Certified correlations of the spin-(½, 1, ½) Heisenberg ladder with decorated rungs

Each cell n ∈ ℤ has spins aₙ, bₙ and cₙ of lengths ½, 1 and ½ (ħ = 1), and

H = Σₙ [aₙ·aₙ₊₁ + cₙ·cₙ₊₁ + 1.5 (aₙ·bₙ + bₙ·cₙ)].

Bound the mean of O = aₙ·bₙ, averaged over n, in every ground state, and then other correlations.

Bounds are rounded outwards (lower ones down, upper ones up). Widths come from the printed bounds.

The spectrum of O runs from −1 to 0.5. A matrix-product state of bond dimension χ = 48 has energy at most U = −3.1398 per cell. A ground state of H is a trial state for H + tΣₙO, so if that operator's energy is at least L(t), then t⟨O⟩ ≥ L(t) − U.

For t = −1, that operator is the sum of the translates of

K = a₂·a₃ + c₁·c₂ + 0.5 a₂·b₂ + 1.5 b₂·c₂.

The sectors of K begin at −2.174 for total spin 0, −2.557 for 1, −1.273 for 2 and 1.5 for 3. So ⟨O⟩ ≤ (−2.557 + 3.1398)/(−1) ≤ −0.582.

Averaged over translations, any state's density matrix on the consecutive sites b₁, c₁, a₂, b₂, c₂, a₃, b₃, c₃, a₄ (written b₁…a₄) has equal marginals on its first and last six spins. Minimizing the energy over all such matrices, at round values of t picked with hindsight from the optimization below, gives:

t | L(t) | ⟨O⟩
−1 | −2.306 | ≤ −0.833
−0.5 | −2.699 | ≤ −0.881
−0.2 | −2.9694 | ≤ −0.852
0.5 | −3.635 | ≥ −0.991
1 | −4.122 | ≥ −0.983
2 | −5.107 | ≥ −0.984

With t optimized for each side, and shown rounded, the interval closes as follows. Each row rests on separate certificates, which are not printed. At infinite t, H drops out, which leaves a bound on O alone, such as an end of its spectrum. Widths are fractions of the operator's spectral range.

best cluster tried of each length, by L(0) | L(0) | best t (lower, upper) | ⟨O⟩ | width | time
c₁…a₃ | −3.302 | ∞, −0.84 | −1 to −0.592 | 27% | 0.1 s
a₁…c₂ | −3.302 | ∞, −0.84 | −1 to −0.592 | 27% | 0.2 s
b₁…b₃ | −3.188 | 3.0, −0.504 | −0.993 to −0.774 | 15% | 0.3 s
a₁…b₃ | −3.167 | 1.635, −0.535 | −0.986 to −0.851 | 9.0% | 0.5 s
b₁…a₄ | −3.157 | 1.14, −0.469 | −0.982 to −0.882 | 6.7% | 1 s

Without any U, b₁…a₄ allows −1 to 0.5; with U = −1.99999 (χ = 1), −1 to 0.078; with U = −3.007 (χ = 2), −1 to −0.703; with U = −3.071 (χ = 4), −1 to −0.777; with U = −3.1373 (χ = 8), −0.984 to −0.877.

The same method bounds other means. The last two columns, from the density matrix that gives L(0) and from the trial state, are uncertified.

operator | spectral range | proved on b₁…a₄ | width | at L(0) | trial state
aₙ·aₙ₊₁ | 1 | −0.233 to −0.097 | 14% | −0.166 | −0.144
aₙ·bₙ | 1.5 | −0.982 to −0.882 | 6.7% | −0.942 | −0.950
cₙ·aₙ₊₁ | 1 | −0.173 to −0.055 | 12% | −0.114 | −0.096
aₙ·cₙ | 1 | 0.223 to 0.25 | 2.7% | 0.241 | 0.243
bₙ·aₙ₊₁ | 1.5 | 0.165 to 0.334 | 11% | 0.256 | 0.221
bₙ·bₙ₊₁ | 3 | −0.767 to −0.383 | 13% | −0.580 | −0.491
cₙ·aₙ₊₂ | 1 | 0.004 to 0.146 | 14% | 0.098 | 0.036
bₙ·aₙ₊₂ | 1.5 | −0.325 to 0.002 | 22% | −0.211 | −0.078
aₙ·aₙ₊₂ | 1 | 0.006 to 0.161 | 16% | 0.108 | 0.039

These averages over n have consequences. The spins aₙ and bₙ are entangled for at least some n, as −0.882 < −0.5, the limit for separable states. The sign of ⟨bₙ·aₙ₊₂⟩ stays open.